Lowest level of a polyomino of 16 squares with free, attractive and repulsive walls

· A B · ·
· C D E F
G H I J ·
K L M N ·
O P · · ·

In the union of these 16 unit squares, a particle has the energy ∫|∇ψ|² + ∮αψ², so that ∂ψ/∂n + αψ = 0 on the boundary. Here α = 2 along the top of G and the bottom of MN; α = −1 along the left of GKO, the bottom of OP and the top of EF; and α = 0 (free, or Neumann) on every other wall. Bound the lowest eigenvalue λ, in the continuum, and decide its sign. How does λ respond to a change of one wall?

Bounds are rounded outwards (lower ones down, upper ones up). Gaps come from the printed numbers.

A constant ψ gives λ ≤ (2×3 − 1×7)/16 = −1/16. Along a straight run of squares, the energy per unit probability is at least the lowest level of an interval with the same length and end coefficients.

direction | runs | length | α at the ends | level ≥
along x | AB | 2 | 0, 0 | 0
along x | CDEF | 4 | 0, 0 | 0
along x | GHIJ, KLMN | 4 | −1, 0 | −1.0014
along x | OP | 2 | −1, 0 | −1.0665
along y | ACHLP | 5 | −1, 0 | −1.0002
along y | BDIM | 4 | 0, 2 | 0.1221
along y | EJN, GKO | 3 | −1, 2 | −0.9967
along y | F | 1 | −1, 0 | −1.4393

No square's two runs are cheaper than P's, so slicing gives λ ≥ −2.0667.

From above, try a piecewise bilinear ψ with these corner values:

 ·  0  0  0  ·  ·
 ·  0  0  0  0  0
 1  0  0  0  0  0
 3  1  0  0  0  ·
 7  3  1  0  0  ·
20  8  5  ·  ·  ·

Summed over A to P, ∫|∇ψ|² = (0 + 0 + 0 + 0 + 0 + 0 + 28 + 4 + 0 + 0 + 112 + 28 + 4 + 0 + 934 + 160)/6 = 635/3 and ∫ψ² = (0 + 0 + 0 + 0 + 0 + 0 + 70 + 4 + 0 + 0 + 496 + 70 + 4 + 0 + 3700 + 730)/36 = 2537/18. The integral of ψ² is 478 where α = −1 and 2/3 where α = 2. So λ ≤ −4770/2537 ≤ −1.880.

Hersch's method gives each shared edge its own number p, and adds p∫ψ² over that edge to the energy on one side and −p∫ψ² on the other, which changes nothing in total. Each square then separates into intervals with these Robin coefficients at their ends (α at walls), and λ is at least the lowest square's level. The table gives each interval's two coefficients and its ground state, with rounded constants and coordinates measured within the square, and adds up the exact levels, each rounded down.

square | x ends: ground state | y ends: ground state | level ≥
A | (0, 0.3): cos(0.522x) | (−1.385, 0): cosh(1.52(1−y)) | 0.2722 − 2.3203 = −2.0481
B | (−0.3, 0): cosh(0.577(1−x)) | (−1.132, 0): cosh(1.31(1−y)) | −0.3326 − 1.7157 = −2.0483
C | (0, 0.935): cos(0.839x) | (−1.648, 1.385): cosh(1.66(1−y) + 1.2) | 0.7044 − 2.7516 = −2.0472
D | (−0.935, 0.281): cosh(1.07(1−x) + 0.27) | (−0.973, 1.132): sinh(0.947(1−y) + 1.2) | −1.1502 − 0.8975 = −2.0477
E | (−0.281, 0.51): sin(0.282(1−x) + 0.51) | (−0.804, −1): cosh(1.46y − 0.62) | 0.0795 − 2.1289 = −2.0494
F | (−0.51, 0): cosh(0.781(1−x)) | (0, −1): cosh(1.20y) | −0.6097 − 1.4393 = −2.0490
G | (−1, 1.026): sinh(0.996(1−x) + 2.1) | (−1.116, 2): sinh(1.03(1−y) + 0.57) | −0.9920 − 1.0566 = −2.0486
H | (−1.026, 0.898): cosh(1.05(1−x) + 1.3) | (−1.051, 1.648): sinh(0.978(1−y) + 0.68) | −1.0929 − 0.9560 = −2.0489
I | (−0.898, 1.511): sinh(0.789(1−x) + 0.58) | (−1.172, 0.973): cosh(1.19(1−y) + 1.1) | −0.6218 − 1.4261 = −2.0479
J | (−1.511, 0): cosh(1.63(1−x)) | (−0.013, 0.804): cos(0.782y + 0.017) | −2.6612 + 0.6121 = −2.0491
K | (−1, 0.858): cosh(1.02(1−x) + 1.2) | (−1.016, 1.116): sinh(1.00(1−y) + 1.5) | −1.0464 − 1.0025 = −2.0489
L | (−0.858, 2.107): sinh(0.630(1−x) + 0.31) | (−1.265, 1.051): cosh(1.28(1−y) + 1.2) | −0.3976 − 1.6501 = −2.0477
M | (−2.107, 1.7): cosh(2.11(1−x) + 1.1) | (2, 1.172): cos(1.56y − 0.91) | −4.4677 + 2.4195 = −2.0482
N | (−1.7, 0): cosh(1.80(1−x)) | (2, 0.013): sin(1.09y + 0.50) | −3.2266 + 1.1783 = −2.0483
O | (−1, 0.834): cosh(1.03(1−x) + 1.1) | (−1, 1.016): sinh(0.998(1−y) + 2.3) | −1.0547 − 0.9951 = −2.0498
P | (−0.834, 0): cosh(1.06(1−x)) | (−1, 1.265): sinh(0.961(1−y) + 1.0) | −1.1258 − 0.9231 = −2.0489

Hence λ ≥ −2.0498, set by O. Subdividing tightens this. Each row below uses the optimal p on its grid for the lower bound, and Rayleigh–Ritz with piecewise biquadratic functions for the upper one. The best trial state's kinetic energy is 1.91. Graded parts grow as 1:3:5:… from both ends.

parts per side | numbers p | functions | lower | upper | gap/kinetic energy | time
1 | 22 | 85 | −2.0495 | −2.0403 | 0.48% | 8 ms
2 equal | 108 | 297 | −2.0473 | −2.0439 | 0.18% | 20 ms
4 graded | 472 | 1105 | −2.04562 | −2.04469 | 0.049% | 50 ms
8 graded | 1968 | 4257 | −2.04508 | −2.04484 | 0.013% | 0.2 s
16 graded | 8032 | 16705 | −2.044924 | −2.044861 | 0.0033% | 0.8 s

The attraction pulls λ below zero, which the constant trial state is the first to prove.

With a single wall changed, the same two methods give these enclosures of λ, for seven of the twelve walls.

wall | α | lower | upper
bottom of MN | 2 → 0 | −2.049 | −2.048
top of G | 2 → 0 | −2.055 | −2.054
left of GKO | −1 → 0 | −0.9310 | −0.9304
top of EF | −1 → 0 | −2.045 | −2.044
bottom of OP | −1 → 0 | −0.9019 | −0.9011
right of P | 0 → ∞ | −1.919 | −1.918
right of F | 0 → ∞ | −2.045 | −2.044